Temple and Schur bounds for Mn₄ as a three-armed star

Sites 1, 3 are Mn³⁺ (s = 2); sites 2, 4 are Mn⁴⁺ (s = 3/2). H = Σ J Sᵢ·Sⱼ over 3 bonds (model values, cm⁻¹):
J = 22 on 1–4
J = 15 on 1–2
J = −8 on 1–3
Bound E(S), the lowest energy of total spin S, and find the ground state's spin.

Bounds are rounded outwards (lower ones down, upper ones up), and the terms of Schur's sum are rounded up. Errors and differences come from the printed numbers.

With S(…) summing spins, H is H₀ = 15 S₁·S(2,4) plus V = −8 S₁·S₃ + 7 S₁·S₄. If S(2,4) and S(1,2,4) have spins a and b, H₀ has Kambe's levels ε = −7.5 a(a+1) + 7.5 b(b+1) − 45. Piece by piece,
  −8 S₁·S₃ ≥ −8×2×2 = −32
  7 S₁·S₄ ≥ −7×(3/2)×(2 + 1) = −31.5
So V ≥ −32 − 31.5 = −63.5.

By Weyl, a sector's nth level is at least its nth ε − 63.5; ρ is this bound for n = 2. Its first Kambe state has ⟨H⟩ = η ≥ E, where each bond of V adds J × projection factors × the dot product of the groups it joins. V's squared elements w to other states follow from 6j symbols, and only nonzero ones are listed. Temple gives E ≥ η − Σw/(ρ − η) if η < ρ. The Schur complement gives E ≥ L if L < ρ and Σ w/(ε − 63.5 − L) ≤ η − L.

S = 1, 10 multiplets: (a, b) = (3, 1) at ε = −120, (3, 2) at −90, (2, 1) at −75, (1, 1) at −45, …
  η = −120 − 8×(−1)×(−3) + 7×(1/2)×(−8) = −172, and ρ = −153.5.
  To (3, 2) at −90: w = 8²×18/5 = 230.4
  To (2, 1) at −75: w = 7²×7/10 = 34.3
  Temple: E ≥ −172 − 264.7/18.5 ≥ −186.31, worse than Weyl's −183.5.
  Schur: L = −181.15 works, as 230.4/27.65 + 34.3/42.65 ≤ 8.333 + 0.805 = 9.138 ≤ 9.15.

S = 2, 13 multiplets: (a, b) = (3, 1) at ε = −120, (2, 0) at −90, (3, 2) at −90, (2, 1) at −75, …
  η = −120 − 8×(−1)×(−1) + 7×(1/2)×(−8) = −156, and ρ = −153.5.
  To (3, 2) at −90: w = 8²×42/5 = 537.6
  To (2, 1) at −75: w = 7²×7/10 = 34.3
  Temple: E ≥ −156 − 571.9/2.5 ≥ −384.76, worse than Weyl's −183.5.
  Schur: L = −178.43 works, as 537.6/24.93 + 34.3/39.93 ≤ 21.565 + 0.86 = 22.425 ≤ 22.43.

S = 3, 13 multiplets: (a, b) = (3, 1) at ε = −120, (3, 2) at −90, (2, 1) at −75, (1, 1) at −45, …
  η = −120 − 8×(−1)×2 + 7×(1/2)×(−8) = −132, and ρ = −153.5.
  To (3, 2) at −90: w = 8²×48/5 = 614.4
  To (2, 1) at −75: w = 7²×7/10 = 34.3
  Temple fails, as η ≥ ρ.
  Schur: L = −170.1 works, as 614.4/16.6 + 34.3/31.6 ≤ 37.013 + 1.086 = 38.099 ≤ 38.1.

Diagonalization certifies −176.0383 ≤ E(1) ≤ −176.0382. Errors from that upper end, relative to η − E ≈ −172 + 176.0382 = 4.0382, with Schur and Ritz keeping the lowest Kambe states exactly:
  Weyl: ≥ −183.5 (185%)
  Temple: ≥ −186.31 (254%)
  1 state: ≥ −181.15 (127%), ≤ −172 (100%)
  2 states: ≥ −176.62 (14%), ≤ −175.56 (12%)
  3 states: ≥ −176.19 (3.8%), ≤ −175.90 (3.4%)
  6 states: ≥ −176.0399 (0.042%), ≤ −176.0365 (0.042%)
Second-order perturbation theory, −172 − 230.4/30 − 34.3/45 ≈ −180.44, is too low by 109% of η − E.

For other spins Weyl gives E(0) ≥ −153.5 from (3, 2), E(4) ≥ −153.5 from (3, 2), E(5) ≥ −108.5 from (3, 3), and no less for the rest. That leaves S = 1 and 2 open. With every sector diagonalized, E(1) ≤ −176.0382 and any other spin has E ≥ −167.055, so 1 is lowest, by at least 8.9832 cm⁻¹.